Uncertainty principles compared for a quartic potential in three dimensions

(a) A particle in three dimensions has H = −∇² + V with V = r⁴/2 + r³/4 − r/2 (ħ²/2m = 1). E₀ is its lowest energy with angular momentum ℓ = 1. Find which inequalities for the kinetic energy T bound E₀, and how well.
(b) As in (a), with ℓ = 2.
(c) As in (a), with ℓ = 3.

Bounds are rounded outwards (lower ones down, upper ones up). Gaps and percentages come from the rounded numbers as printed.

(a) Writing ψ = rYf(r), with Y a spherical harmonic, makes f a radial function in 5 dimensions, with ∇²f = f″ + 4f′/r and weight r⁴.

The radial field r^q has divergence (q + 4)r^(q − 1), so Cauchy–Schwarz gives 4T⟨r^(2q)⟩ ≥ (q + 4)²⟨r^(q − 1)⟩². The power means ⟨r^k⟩^(1/k) grow with k.

Hardy, q = −1. T ≥ (9/4)⟨1/r²⟩, so H ≥ U = r⁴/2 + r³/4 − r/2 + 9/(4r²), and
  r²(U − 37/16) = r⁶/2 + r⁵/4 − r³/2 − 37r²/16 + 9/4 = (r − 9/8)²(r⁴/2 + 8864r³/6561 + 580r²/243 + 256r/81 + 16/9) + 1259r⁵/52488 + 1879r⁴/93312 ≥ 0
gives E₀ ≥ 37/16 > 2.312.

Coulomb, q = 0. With s = 1/⟨1/r⟩, T ≥ 4/s². But ⟨r⟩ ≥ s points the wrong way for −r/2, so the minimum of s⁴/2 + s³/4 − s/2 + 4/s², about 3.639, is not shown to be a bound.

Heisenberg, q = 1. With s = √⟨r²⟩, T ≥ 25/(4s²), while ⟨r⁴⟩ ≥ s⁴, ⟨r³⟩ ≥ s³ and ⟨r⟩ ≤ s. So ⟨H⟩ ≥ F = s⁴/2 + s³/4 − s/2 + 25/(4s²), and
  s²(F − 5) = s⁶/2 + s⁵/4 − s³/2 − 5s² + 25/4 = (s − 4/3)²(s⁴/2 + 19s³/12 + 10s²/3 + 301s/54 + 15311/9153) + (256/113)(s − 1039/864)² ≥ 0
gives E₀ ≥ 5.

Upper bound. The mean energy of any trial state is at least E₀. The state f = e^(−a²r²/2) has ⟨rⁿ⁺²⟩/⟨rⁿ⟩ = (n + 5)/(2a²) and ⟨r⟩ = 8/(3√π·a), and kinetic energy 5a²/2. So ⟨H⟩ = 5a²/2 + 35/(8a⁴) + 2/(√π·a³) − 4/(3√π·a), which has a minimum near a = 1.26, and a = 5/4 gives E₀ ≤ 125/32 + 224/125 + 128/(125√π) − 16/(15√π) < 5.675.

So 5.000 ≤ E₀ ≤ 5.675, a gap of 12% of the height above the bottom of the well (5.80). Numerically (uncertified) E₀ ≈ 5.6162. On the same scale the lower bounds 2.312 and 5.000 miss it by 57% and 11%, and the upper by 1.0%.

(b) Writing ψ = r²Yf(r), with Y a spherical harmonic, makes f a radial function in 7 dimensions, with ∇²f = f″ + 6f′/r and weight r⁶.

The radial field r^q has divergence (q + 6)r^(q − 1), so Cauchy–Schwarz gives 4T⟨r^(2q)⟩ ≥ (q + 6)²⟨r^(q − 1)⟩².

Hardy, q = −1. T ≥ (25/4)⟨1/r²⟩, so H ≥ U = r⁴/2 + r³/4 − r/2 + 25/(4r²), and
  r²(U − 5) = r⁶/2 + r⁵/4 − r³/2 − 5r² + 25/4 = (r − 4/3)²(r⁴/2 + 19r³/12 + 10r²/3 + 301r/54 + 15311/9153) + (256/113)(r − 1039/864)² ≥ 0
gives E₀ ≥ 5.

Coulomb, q = 0. With s = 1/⟨1/r⟩, T ≥ 9/s². But ⟨r⟩ ≥ s points the wrong way for −r/2, so the minimum of s⁴/2 + s³/4 − s/2 + 9/s², about 6.498, is not shown to be a bound.

Heisenberg, q = 1. With s = √⟨r²⟩, T ≥ 49/(4s²), while ⟨r⁴⟩ ≥ s⁴, ⟨r³⟩ ≥ s³ and ⟨r⟩ ≤ s. So ⟨H⟩ ≥ F = s⁴/2 + s³/4 − s/2 + 49/(4s²), and
  s²(F − 8) = s⁶/2 + s⁵/4 − s³/2 − 8s² + 49/4 = s(s − 3/2)²(s³/2 + 7s²/4 + 33s/8 + 127/16) + (209/32)(s − 1143/836)² + 4399/107008 ≥ 0
gives E₀ ≥ 8.

Upper bound. The state f = e^(−a²r²/2) has ⟨rⁿ⁺²⟩/⟨rⁿ⟩ = (n + 7)/(2a²) and ⟨r⟩ = 16/(5√π·a), and kinetic energy 7a²/2. So ⟨H⟩ = 7a²/2 + 63/(8a⁴) + 16/(5√π·a³) − 8/(5√π·a), which has a minimum near a = 1.32, and a = 4/3 gives E₀ ≤ 56/9 + 5103/2048 + 27/(20√π) − 6/(5√π) < 8.80.

So 8.00 ≤ E₀ ≤ 8.80, a gap of 9.0% of the height above the bottom of the well (8.92). Numerically (uncertified) E₀ ≈ 8.729. On the same scale the lower bounds 5.00 and 8.00 miss it by 42% and 8.2%, and the upper by 0.80%.

(c) Writing ψ = r³Yf(r), with Y a spherical harmonic, makes f a radial function in 9 dimensions, with ∇²f = f″ + 8f′/r and weight r⁸.

The radial field r^q has divergence (q + 8)r^(q − 1), so Cauchy–Schwarz gives 4T⟨r^(2q)⟩ ≥ (q + 8)²⟨r^(q − 1)⟩².

Hardy, q = −1. T ≥ (49/4)⟨1/r²⟩, so H ≥ U = r⁴/2 + r³/4 − r/2 + 49/(4r²), and
  r²(U − 8) = r⁶/2 + r⁵/4 − r³/2 − 8r² + 49/4 = r(r − 3/2)²(r³/2 + 7r²/4 + 33r/8 + 127/16) + (209/32)(r − 1143/836)² + 4399/107008 ≥ 0
gives E₀ ≥ 8.

Coulomb, q = 0. With s = 1/⟨1/r⟩, T ≥ 16/s². But ⟨r⟩ ≥ s points the wrong way for −r/2, so the minimum of s⁴/2 + s³/4 − s/2 + 16/s², about 9.701, is not shown to be a bound.

Heisenberg, q = 1. With s = √⟨r²⟩, T ≥ 81/(4s²), while ⟨r⁴⟩ ≥ s⁴, ⟨r³⟩ ≥ s³ and ⟨r⟩ ≤ s. So ⟨H⟩ ≥ F = s⁴/2 + s³/4 − s/2 + 81/(4s²), and
  s²(F − 45/4) = s⁶/2 + s⁵/4 − s³/2 − 45s²/4 + 81/4 = s(s − 8/5)²(s³/2 + 37s²/20 + 116s/25 + 2403/250) + (763/100)(s − 13/8)² + 9539s/50000 + 653/6400 ≥ 0
gives E₀ ≥ 45/4 = 11.25.

Upper bound. The state f = e^(−a²r²/2) has ⟨rⁿ⁺²⟩/⟨rⁿ⟩ = (n + 9)/(2a²) and ⟨r⟩ = 128/(35√π·a), and kinetic energy 9a²/2. So ⟨H⟩ = 9a²/2 + 99/(8a⁴) + 32/(7√π·a³) − 64/(35√π·a), which has a minimum near a = 1.36, and a = 4/3 gives E₀ ≤ 8 + 8019/2048 + 27/(14√π) − 48/(35√π) < 12.23.

So 11.25 ≤ E₀ ≤ 12.23, a gap of 8.0% of the height above the bottom of the well (12.3). Numerically (uncertified) E₀ ≈ 12.136. On the same scale the lower bounds 8.00 and 11.25 miss it by 34% and 7.2%, and the upper by 0.76%.